Lehmann's bounds on four ¹A′ levels of BeH₂⁴⁺ (isosceles triangle with apex angle 90°, R = 0.8 bohr)

Two electrons move in the continuum around fixed nuclei: Be and H(2) are each a distance R from H(1), at an angle of 90°, where R = 0.8. In atomic units Ĥ = h₁ + h₂ + 1/r₁₂, with h = −∇²/2 − 4/r_Be − 1/r_H(1) − 1/r_H(2). Energies omit the nuclear repulsion, 1/0.8 + 4/0.8 + 4/1.131 ≈ 9.79. The point group is Cs, with Be at (0.30, 0, 0), H(1) at (−0.42, −0.36, 0) and H(2) at (−0.78, 0.36, 0). In the sector ¹A′ (totally symmetric), the levels are E₀ ≤ E₁ ≤ …, with each multiplet counted once. Enclose the lowest few together.

Energy bounds are rounded outwards (lower ones and ρ down, upper ones up), and certified gaps are rounded up. Heights above E₀ and their percentages come from the printed bounds.

The states of h below −1.45 are counted by the eigenvalues above 1 of its Birman–Schwinger kernel. Expanding that in 1518 Sturmians, with a bound on the rest, shows that eigenvalue number 15 is at most 0.919, so there are only 14: 10×a′ + 4×a″. Gaussian orbitals |i⟩ approximate those, and 11×a′ + 4×a″ more allow for correlation. Bounds on their residuals prove h ≥ Σ eᵢ|i⟩⟨i| − 1.45(1 − P), where P projects on all 29. These are the main ones used below, with their radius about the centre of charge, their mean inverse distance from each kind of centre (which shows where they sit) and their e:

orbital | √⟨r²⟩ | ⟨1/r_Be⟩ | ⟨1/r_H(1)⟩ | ⟨1/r_H(2)⟩ | e
1a′ | 0.506 | 3.97 | 1.31 | 0.91 | −10.172
2a′ | 0.950 | 1.30 | 1.71 | 1.52 | −4.762
3a′ | 1.11 | 1.14 | 1.11 | 0.97 | −3.784
4a′ | 1.5 | 1.11 | 0.70 | 0.58 | −3.194
5a′ | 1.8 | 0.77 | 0.77 | 0.93 | −2.213
6a′ | 1.8 | 0.69 | 0.74 | 0.70 | −2.073
7a′ | 2.2 | 0.61 | 0.66 | 0.63 | −2.010

Without repulsion a configuration has its bare energy, the sum of its e. A state with an electron outside P is only known to lie above −10.172 − 1.45 = −11.622, a ceiling on every bound from these orbitals. Bazley's projection restores part of the repulsion: by Cauchy–Schwarz, 1/r₁₂ is at least the operator that is (Q r₁₂ Q)⁻¹ on a set Q of configurations and 0 elsewhere, so that replacement lowers every level.

Alone in Q, a configuration is lifted by 1/⟨r₁₂⟩, which is less than its true ⟨1/r₁₂⟩, while the others stay at their bare energies. The lowest few are:

sector | configuration | bare | ⟨r₁₂⟩ | bare + 1/⟨r₁₂⟩ | ⟨1/r₁₂⟩
¹A′ | (1a′)² | −10.172 − 10.172 = −20.344 | 0.5498 | −18.53 | 2.48
¹A′ | 1a′ 2a′ | −10.172 − 4.762 = −14.934 | 1.041 | −13.97 | 1.31
¹A′ | 1a′ 3a′ | −10.172 − 3.784 = −13.956 | 1.080 | −13.03 | 1.20
¹A′ | 1a′ 4a′ | −10.172 − 3.194 = −13.366 | 1.321 | −12.61 | 1.06
¹A′ | 1a′ 5a′ | −10.172 − 2.213 = −12.385 | 1.764 | −11.82 | 0.769
¹A′ | 1a′ 6a′ | −10.172 − 2.073 = −12.245 | 1.819 | −11.70 | 0.696
¹A′ | 1a′ 7a′ | −10.172 − 2.010 = −12.182 | 2.095 | −11.70 | 0.605

That projection supplies a ρ ≤ Eₙ. Take the lowest n Ritz functions ψ of K correlated Gaussians, with upper bounds λ and residuals r = (Ĥ − λ)ψ. If their matrix of (Ĥ − x)(Ĥ − ρ) has k negative eigenvalues, then at least k levels lie between x and ρ, so Eₙ₋ₖ > x. That is Lehmann's bound. Even with half its kinetic energy, h is certified to stay above −18.8. So with T the electrons' kinetic energy and any s > 0, Ĥ + c ≥ (T + s)/2 for c = 37.6 + s/2. Dividing the product by Ĥ + c gives a weighted bound, in which (ρ + c)μ takes the place of ‖r‖² when x is near λ, for a certified μ ≥ 2⟨r|(T + s)⁻¹|r⟩. For comparison, "one by one" estimates the gap from applying that to single functions from the top down, each taking as its ρ the better of the result for the level above and Bazley's bound on it.

¹A′ has 21·22/2 (a′⊗a′) + 8·9/2 (a″⊗a″) = 267 configurations. With Q made from the lowest orbitals:

orbitals | size of Q | E₀ ≥ | E₁ ≥ | E₂ ≥ | E₃ ≥ | E₄ ≥
1 | 1 | −18.526 | −14.934 | −13.956 | −13.366 | −12.385
2 | 3 | −18.486 | −13.956 | −13.936 | −13.366 | −12.385
3 | 6 | −18.482 | −13.934 | −13.366 | −13.028 | −12.385
4 | 7 | −18.479 | −13.933 | −13.366 | −13.028 | −12.385
6 | 16 | −18.437 | −13.907 | −13.025 | −12.571 | −12.245
9 | 31 | −18.430 | −13.888 | −13.018 | −12.566 | −12.054
14 | 65 | −18.419 | −13.886 | −12.987 | −12.538 | −11.799
21 | 141 | −18.364 | −13.831 | −12.943 | −12.497 | −11.751
29 | 267 | −18.157 | −13.757 | −12.889 | −12.437 | −11.712

Take n = 4, ρ = −11.712, s = 10 and c = 42.6. In brackets is each Ritz value's gap to its weighted lower bound, with both rounded outwards:

K | λ₀ | λ₁ | λ₂ | λ₃ | seconds
8 | −17.670 (13.689) | −13.210 (13.086) | −12.420 (10.445) | −12.067 (8.660) | 0.2
16 | −17.958 (0.966) | −13.564 (4.884) | −12.680 (5.399) | −12.315 (4.340) | 0.4
32 | −17.998 (0.180) | −13.673 (1.250) | −12.810 (1.905) | −12.382 (1.982) | 0.9
64 | −18.010 (0.036) | −13.701 (0.231) | −12.853 (0.459) | −12.405 (0.386) | 2.3
128 | −18.0132 (0.0062) | −13.707 (0.047) | −12.860 (0.089) | −12.409 (0.078) | 8.1
256 | −18.01364 (0.00086) | −13.7082 (0.0054) | −12.862 (0.014) | −12.410 (0.014) | 25

At K = 256, the certified gaps compare with the estimates from the matrix's diagonal alone:

level | ‖r‖²/(ρ − λ) | unweighted gap | μ(ρ + c)/(ρ − λ) | weighted gap | one by one
E₀ | 4.34/6.30164 ≈ 0.69 | 0.79 | 0.000173·30.888/6.30164 ≈ 0.00085 | 0.00086 | 0.0012
E₁ | 4.16/1.9962 ≈ 2.1 | 3.6 | 0.000345·30.888/1.9962 ≈ 0.0053 | 0.0054 | 0.013
E₂ | 3.98/1.150 ≈ 3.5 | 3.5 | 0.000509·30.888/1.150 ≈ 0.014 | 0.014 | 0.035
E₃ | 3.44/0.698 ≈ 4.9 | 3.4 | 0.000304·30.888/0.698 ≈ 0.013 | 0.014 | 0.013

level | leading configurations (uncertified) | best enclosure | height above E₀
E₀ | (1a′)² 98% | [−18.01450, −18.01364] | —
E₁ | 1a′ 2a′ 96% | [−13.7136, −13.7082] | [4.30004, 4.30630] (±0.073%)
E₂ | 1a′ 3a′ 95% | [−12.876, −12.862] | [5.13764, 5.15250] (±0.14%)
E₃ | 1a′ 4a′ 93% | [−12.424, −12.410] | [5.58964, 5.60450] (±0.13%)